Density-matrix bounds for SiCl₂⁻ as Cl1–Si–Cl2 bends, (7e, 6o)

The model geometry is C2v, with these bond lengths in Å: each Si–Cl 2.23. Angle: Cl1–Si–Cl2 99°. From there the angle Cl1–Si–Cl2 is set to θ = 75°, 90°, 105°, 120°, 135°, 150°, 165° and 180°. At each point H is the Coulomb Hamiltonian of 7 electrons in the 6 natural orbitals of a ²B₁ CASSCF/cc-pVDZ solution, with 21 inner orbitals (9 a₁, 2 a₂, 2 b₁, 8 b₂) kept full. This finite model is defined by its integrals in double precision, and its lower bounds say nothing about the continuum.

Orbitals at 105° (C2v labels; main atomic weights; outer means beyond the valence shells):
1 (b₁): π(Si–Cl); Cl 3p 94%
2 (a₁): σ(Si–Cl); Cl 3p 75%, Si 3p 13%
3 (a₁): on Si; Si 3s 77%, Si 3p 20%
4 (b₁): Si 3pπ
5 (a₁): partly outer
6 (b₂): on Si; Si 3p 69%, Cl 3p 11%, non-valence 15%

E(θ) is H's lowest doublet eigenvalue, in millihartree (mEh) from −1208.034 hartree. The correlation energy will mean its depth below Φ, the high-spin determinant of these orbitals with most weight in that state. How do the lower bounds hold up along this path, and what do they prove about its shape?

Energy bounds are rounded outwards (lower ones down, upper ones up). The gaps and percentages that follow come from the printed numbers, and are rounded up where marked ≤.

⟨H⟩ is linear in the one- and two-electron density matrices (the moments), so its minimum under conditions that every state obeys is a lower bound, here certified in interval arithmetic. The minimizing moments are called the optimum. With annihilators a, occupations n = a†a and their total N, ⟨B†B⟩ ≥ 0 for any linear combination B of monomials aa (D), a†a† (Q) or a†a (G). For aaa (T1) or a†aa (T2), the three-electron terms cancel in ⟨B†B + BB†⟩ ≥ 0. With S_z = S = 1/2, the sum rules are ⟨X(N↑ − 4)⟩ = ⟨X(N↓ − 3)⟩ = ⟨XS₊⟩ = 0 for X = 1 or a†a.

Full CI gives the trial state Ψ (²B₁), which is numerically exact, so the gaps below are the lower bounds' own slack.
θ | natural occupations | weight of Φ | correlation energy | E ≤
75° | 2.00 2.00 1.95 1.00 0.03 0.02 | 0.97 | 25.2 | 4.597
90° | 2.00 2.00 1.95 1.00 0.03 0.03 | 0.97 | 25.0 | −23.462
105° | 2.00 2.00 1.95 1.00 0.03 0.03 | 0.96 | 24.7 | −24.962
120° | 2.00 2.00 1.95 1.00 0.03 0.02 | 0.96 | 24.7 | −14.735
135° | 2.00 2.00 1.94 1.00 0.04 0.02 | 0.96 | 25.0 | 1.401
150° | 2.00 2.00 1.93 1.00 0.06 0.01 | 0.95 | 25.9 | 18.878
165° | 2.00 2.00 1.90 1.00 0.09 0.01 | 0.94 | 27.6 | 32.592
180° | 2.00 2.00 1.89 1.00 0.10 0.01 | 0.94 | 26.9 | 39.450

Lower bounds, with each gap as a share of the correlation energy:
θ | DQ | DQG | DQG+T1 | DQG+T1+T2
75° | −3.55 (32%) | 4.070 (2.1%) | 4.533 (0.25%) | 4.596 (≤ 0.0040%)
90° | −31.17 (31%) | −23.968 (2.0%) | −23.524 (0.25%) | −23.464 (≤ 0.0080%)
105° | −32.17 (29%) | −25.452 (2.0%) | −25.022 (0.24%) | −24.964 (≤ 0.0081%)
120° | −21.45 (27%) | −15.214 (1.9%) | −14.795 (0.24%) | −14.737 (≤ 0.0081%)
135° | −4.79 (25%) | 0.947 (1.8%) | 1.340 (0.24%) | 1.399 (≤ 0.0080%)
150° | 13.18 (22%) | 18.479 (1.5%) | 18.813 (0.25%) | 18.876 (≤ 0.0078%)
165° | 27.48 (19%) | 32.144 (1.6%) | 32.504 (0.32%) | 32.588 (0.014%)
180° | 32.71 (25%) | 39.018 (1.6%) | 39.368 (0.30%) | 39.447 (0.011%)
mean seconds | 0.1 | 0.2 | 0.4 | 1.8

Next is the DQG optimum, uncertified. An eigenvalue is the least value of a condition's mean square over B with coefficients of norm 1 (– if above −10⁻⁵).
θ | DQG gap | largest difference from Ψ's occupations | T1 eigenvalue | T2 eigenvalue | gap closed by T1
75° | 0.527 | 0.0022 | −0.0012 | −0.0018 | 88%
90° | 0.506 | 0.0018 | −0.00099 | −0.0015 | 88%
105° | 0.490 | 0.0017 | −0.00086 | −0.0014 | 88%
120° | 0.479 | 0.0015 | −0.00088 | −0.0013 | 87%
135° | 0.454 | 0.0015 | −0.0010 | −0.0013 | 87%
150° | 0.399 | 0.0014 | −0.0011 | −0.0015 | 84%
165° | 0.448 | 0.0016 | −0.0013 | −0.0016 | 80%
180° | 0.432 | 0.0028 | −0.0012 | −0.0017 | 81%

At 75°, where the DQG gap is largest in mEh, Ψ has the leading weights |222100⟩ 0.965, |220120⟩ 0.016, |221101⟩ 0.013 (digits are occupations of that point's natural orbitals, in order). The DQG optimum violates T1, for example on orbitals 3, 5 [on Si] and 6 [partly outer Si d]. For B = a₆↑a₅↓a₃↑ (braces are anticommutators), {B†, B} = n₃↑n₅↓n₆↑ + (1−n₃↑)(1−n₅↓)(1−n₆↑) = 1 − n₃↑ − n₅↓ − n₆↑ + n₃↑n₅↓ + n₃↑n₆↑ + n₅↓n₆↑ has the rounded mean 0.0000 in Ψ, but −0.0004 in that optimum. Alone, this inequality gives E ≥ 4.086, closing 3.0% of the gap.

That optimum also violates T2, for example on orbitals 3 [on Si], 4 [Si 3pπ] and 5 [on Si]. Take B₁ = a†₅↓a₄↑a₃↑ and B₂ = a†₃↓a₅↑a₄↑.
rounded mean of | Ψ | DQG
{B₁†, B₁} = n₃↑n₄↑(1−n₅↓) + (1−n₃↑)(1−n₄↑)n₅↓ = n₅↓ + n₃↑n₄↑ − n₃↑n₅↓ − n₄↑n₅↓ | 0.9679 | 0.9679
{B₂†, B₂} = (1−n₃↓)n₄↑n₅↑ + n₃↓(1−n₄↑)(1−n₅↑) | 0.0160 | 0.0159
{B₁†, B₂} = [n₄↑ + (1−n₄↑)]a†₃↑a†₃↓a₅↓a₅↑ = a†₃↑a†₃↓a₅↓a₅↑ | −0.1226 | −0.1255
In the last column the cross term's size exceeds the Cauchy–Schwarz limit √(0.9679×0.0159) = 0.1241. For B = B₁ + 8B₂, ⟨B†B + BB†⟩ = 0.9679 + 64×0.0159 − 16×0.1255 = −0.0225, against 0.0303 in Ψ. Alone, this 2×2 block gives E ≥ 4.081, closing 2.1% of the gap.

At 105°, Ψ has the leading weights |222100⟩ 0.965, |221110⟩ 0.015, |220102⟩ 0.013. The DQG optimum violates T1, for example on orbitals 3 [on Si], 5 [partly outer] and 6 [on Si]. For B = a₆↓a₅↑a₃↑, {B†, B} = n₃↑n₅↑n₆↓ + (1−n₃↑)(1−n₅↑)(1−n₆↓) = 1 − n₃↑ − n₅↑ − n₆↓ + n₃↑n₅↑ + n₃↑n₆↓ + n₅↑n₆↓ has the rounded mean 0.0000 in Ψ, but −0.0005 in that optimum. Alone, this inequality gives E ≥ −25.431, closing 4.3% of the gap.

At 180°, Ψ has the leading weights |222100⟩ 0.939, |220120⟩ 0.044, |221110⟩ 0.011. The DQG optimum violates T2, for example on orbitals 3 [σ*(Si–Cl)] and 4, 5 [Si 3pπ]. Take B₁ = a†₅↓a₄↑a₃↑ and B₂ = a†₃↓a₅↑a₄↑.
rounded mean of | Ψ | DQG
{B₁†, B₁} = n₃↑n₄↑(1−n₅↓) + (1−n₃↑)(1−n₄↑)n₅↓ = n₅↓ + n₃↑n₄↑ − n₃↑n₅↓ − n₄↑n₅↓ | 0.9406 | 0.9391
{B₂†, B₂} = (1−n₃↓)n₄↑n₅↑ + n₃↓(1−n₄↑)(1−n₅↑) | 0.0440 | 0.0442
{B₁†, B₂} = [n₄↑ + (1−n₄↑)]a†₃↑a†₃↓a₅↓a₅↑ = a†₃↑a†₃↓a₅↓a₅↑ | −0.2031 | −0.2050
In the last column the cross term's size exceeds the Cauchy–Schwarz limit √(0.9391×0.0442) = 0.2037. For B = 2B₁ + 9B₂, ⟨B†B + BB†⟩ = 4×0.9391 + 81×0.0442 − 36×0.2050 = −0.0434, against 0.0148 in Ψ. Alone, this 2×2 block, the better of two tried, gives E ≥ 39.027, closing 2.1% of the gap.

One point's lower bound and another's upper bound enclose E(180°) − E(105°), which the trial energies put at 64.412.
conditions | at least | at most | width over that
DQG | 39.018 − (−24.962) = 63.98 | 39.450 − (−25.452) = 64.902 | 1.4%
DQG+T1 | 39.368 − (−24.962) = 64.33 | 39.450 − (−25.022) = 64.472 | 0.22%
DQG+T1+T2 | 39.447 − (−24.962) = 64.409 | 39.450 − (−24.964) = 64.414 | 0.0078%
DQG proves that 105° is the lowest of these points in this orbital space, whereas DQ cannot rule out 90°.